Delsarte–Yudin and Cohn–Woo three-point bounds for 31 particles on the sphere S³ with the Yukawa repulsion exp(−1.5r)/r

N = 31 classical particles lie on the unit sphere in ℝ⁴, and r is the chord between two. The energy E sums exp(−1.5r)/r over all 465 pairs, and E₀ is its minimum.

Bounds are rounded outwards (lower ones down, upper ones up). The percentages that pairs and triples leave or close come from the printed bounds.

Write exp(−1.5r)/r as f(t), with t = x·y = 1 − r²/2. The zonal polynomials of S³ are P₁ = t, P₂ = (4t² − 1)/3, P₃ = 2t³ − t, P₄ = (16t⁴ − 12t² + 1)/5, P₅ = (16t⁵ − 16t³ + 3t)/3, P₆ = (64t⁶ − 80t⁴ + 24t² − 1)/7, … By the addition theorem, each structure factor S_k = 1 + (2/31) Σ_pairs P_k(t) is a sum of squares. For h = Σ c_k P_k,
E = 480.5 c₀ − 15.5 h(1) + Σ_pairs (f − h) + 15.5 Σ_(k≥1) c_k S_k,
so E₀ ≥ 480.5 c₀ − 15.5 h(1) if h ≤ f and c₁, c₂, … ≥ 0.

Where should h touch f? The uniform moments are ⟨t^j⟩ = 0, 1/4, 0, 1/8, 0, 5/64, 0, … If S₁ to S_m vanished, a particle's 30 partners would have Σ t^j = 31⟨t^j⟩ − 1 = −1, 27/4, −1, 23/8, −1, 91/64, −1, … up to j = m. Rule m, the Gauss or Radau quadrature for these sums, puts w partners at each root t of a polynomial. As f's derivatives are nonnegative, its Hermite interpolant there is an h ≤ f. Each has c_k ≥ 0, and proves E₀ ≥ 15.5 Σ w f. The last column is the rule's own 1 + Σ w P_(m+1)(t), which no real configuration can make negative. All entries are calculated from the unrounded t and w.
m | polynomial | t (w) | f(t) | lower bound | S_(m+1)
1 | 30t + 1 | −1/30 (30) | 0.08051 | 37.4 | −9.0
2 | (t + 1)(116t − 23) | −1 (5.8), 0.198 (24.2) | 0.02489, 0.1182 | 46.5 | −9.2
3 | 104t² + 12t − 23 | −0.531 (14.23), 0.416 (15.77) | 0.04138, 0.1830 | 53.85 | −4.1
4 | (t + 1)(138t² − 22t − 23) | −1 (1.92), −0.336 (15.62), 0.496 (12.46) | 0.02489, 0.05267, 0.2207 | 56.11 | −3.3
5 | 34t³ + 12t² − 13t − 2 | −0.756 (6.04), −0.143 (13.82), 0.546 (10.15) | 0.03210, 0.06851, 0.2510 | 57.145 | −0.26
6 | (t + 1)(176t³ + 54t² − 66t − 9) | −1 (0.24), −0.726 (6.22), −0.129 (13.52), 0.548 (10.02) | 0.02489, 0.03315, 0.06991, 0.2526 | 57.180 | 4.0
At m = 7, 16t⁴ + 160t³ + 48t² − 60t − 9 has a root outside (−1, 1). Rule 6 has S₈ = 3.0, S₉ = −2.0, S₁₀ = 0.69, S₁₁ = 1.0, S₁₂ = 1.1. Imposing S_k ≥ 0 up to k = 22 gives 57.242.

For an explicit h of degree 5, round the nodes to −0.75, −0.75, −0.15, −0.15, 0.55, 0.55 (doubled where h is tangent). Calculated unrounded and shown to 5 decimals, f's divided differences are
order 0: 0.0323, 0.0323, 0.06779, 0.06779, 0.25402, 0.25402
order 1: 0.03513, 0.05915, 0.09653, 0.26604, 0.68388
order 2: 0.04003, 0.06229, 0.24216, 0.59692
order 3: 0.0371, 0.13836, 0.50679
order 4: 0.0779, 0.28341
order 5: 0.15809
h = 0.0323 + 0.03513(t + 0.75) + 0.04003(t + 0.75)² + 0.0371(t + 0.75)²(t + 0.15) + 0.0779(t + 0.75)²(t + 0.15)² + 0.15809(t + 0.75)²(t + 0.15)²(t − 0.55)
= 0.08418 + 0.12456t + 0.12389t² + 0.18442t³ + 0.27551t⁴ + 0.15809t⁵
= 0.14959 + 0.26618 P₁ + 0.24789 P₂ + 0.17126 P₃ + 0.0861 P₄ + 0.02964 P₅.
Here f − h = (t + 0.75)²(t + 0.15)²(t − 0.55)² f⁽⁶⁾(ξ)/720 ≥ 0, h(1) = 0.9507 and E₀ ≥ 57.14.

Could real particles follow rule 6? Call its shells A, B, C, D. The polynomials ℓ_a = Σ ℓ_ak P_k that are 1 on shell a and 0 on the others are −0.0692 − 0.3385 P₁ − 0.6231 P₂ − 1.3538 P₃, 0.3584 + 0.0488 P₁ + 2.0885 P₂ + 2.3981 P₃, 0.2933 − 0.7958 P₁ − 2.5081 P₂ − 1.419 P₃, 0.4175 + 1.0854 P₁ + 1.0427 P₂ + 0.3748 P₃. Sums of their products would be uniform averages, so a pair in shell c, at t, would carry 31 Σ ℓ_ak ℓ_bk P_k(t)/n_k − ℓ_a(1)δ_bc − ℓ_b(1)δ_ac triangles with the other sides a and b, where n_k = 1, 4, 9, 16 counts harmonics. The table uses the unrounded t and ℓ, and takes each triangle on one of its sides.
ab on c | Gram determinant | count
AA on A | −4 | 1.816
AB on A | −2.98 | −3.727
AC on A | −1.274 | 3.373
AD on A | −0.204 | −2.224
BB on A | −2.11 | 7.846
BC on A | −0.731 | −7.889
BD on A | −0.032 | 9.988
CC on A | −0.066 | 15.524
CD on A | −0.176 | 2.513
DD on A | −1.201 | −0.254
BB on B | −1.348 | −0.705
BC on B | −0.207 | 1.496
BD on B | 0.223 | 4.126
CC on B | 0.416 | 6.961
CD on B | 0.258 | 5.367
DD on B | −0.564 | 0.147
CC on C | 0.946 | 4.634
CD on C | 0.685 | 4.412
DD on C | 0.306 | 3.099
DD on D | 0.428 | 4.757
The count is negative for AB on A, AD on A, BC on A, DD on A and BB on B. The count is positive, although a negative determinant forbids the triangle, for AA on A, AC on A, BB on A, BD on A, CC on A, CD on A, BC on B and DD on B.

For three distinct particles x, y, z let u = x·y, v = x·z, p = y·z − uv and q = (1 − u²)(1 − v²). The zonal polynomials of the azimuths about x become Q₀ = 1, Q₁ = p, Q₂ = (3p² − q)/2, Q₃ = (5p³ − 3pq)/2, Q₄ = (35p⁴ − 30p²q + 3q²)/8, Q₅ = (63p⁵ − 70p³q + 15pq²)/8, … Averaged over triples, M_k[i, j] = 29⟨u^i v^j Q_k⟩ + ⟨u^(i+j) (1 − u²)^k⟩ is positive semidefinite, by the same addition theorem, and the Gram determinant requires q ≥ p². A semidefinite program adds this up to total degree D, and interval arithmetic verifies its bound.
D | moments | nearest shells t (w) with w > 0.06, uncertified | lower bound | seconds
12 | 101 | …, −0.47 (2.8), −0.25 (4), −0.04 (8.9), 0.55 (9.4), 0.61 (0.3) | 57.251 | 2.1
14 | 146 | …, −0.26 (7.1), −0.02 (6.9), 0.25 (0.5), 0.55 (9.2), 0.63 (0.3) | 57.286 | 4.7
16 | 203 | …, −0.14 (8.4), 0.08 (3.2), 0.37 (0.5), 0.56 (9), 0.64 (0.1) | 57.310 | 16

The best of 1000 numerical descents has, numerically, 8 kinds of site, with t from −0.907 to 0.652. Its verified energy gives 57.310 ≤ E₀ ≤ 57.495. Random positions average 86.22, so the correlation energy (the amount that the upper bound saves) is 28.73. Pairs alone leave 0.88% of the correlation energy. Triples close 3.6% of that at D = 12, 17.4% at D = 14 and 26.9% at D = 16, leaving 0.64%.

At D = 14 the gain over pairs (uncertified) falls to 3% without M₁, 46% without M₂, 37% without M₃, 94% without M₄ and 59% without M₅. It stays above 95% without any one of q ≥ p² and M₀. These tests don't cover the other constraints. At D = 16, S₁ to S₁₀ are 0, 0, 0, 0.0029, 0.00019, 0.40, 3.7, 1.6, 0.19, 0.36 in the relaxed optimum (where 0 means under 10⁻⁴) and 1.0×10⁻⁷, 8.4×10⁻⁵, 0.0092, 0.0073, 0.038, 0.69, 3.2, 1.4, 0.50, 0.38 in the trial. On the trial, the certificate's slack comes from penalized triangles (37%), M₄ (18%), M₅ (11%), M₃ (10%), M₂ (10%), M₁ (8%) and smaller terms (6%). No pair's slack can exceed the gap, so interval bounds on it show that a ground state has every r ≥ 0.37.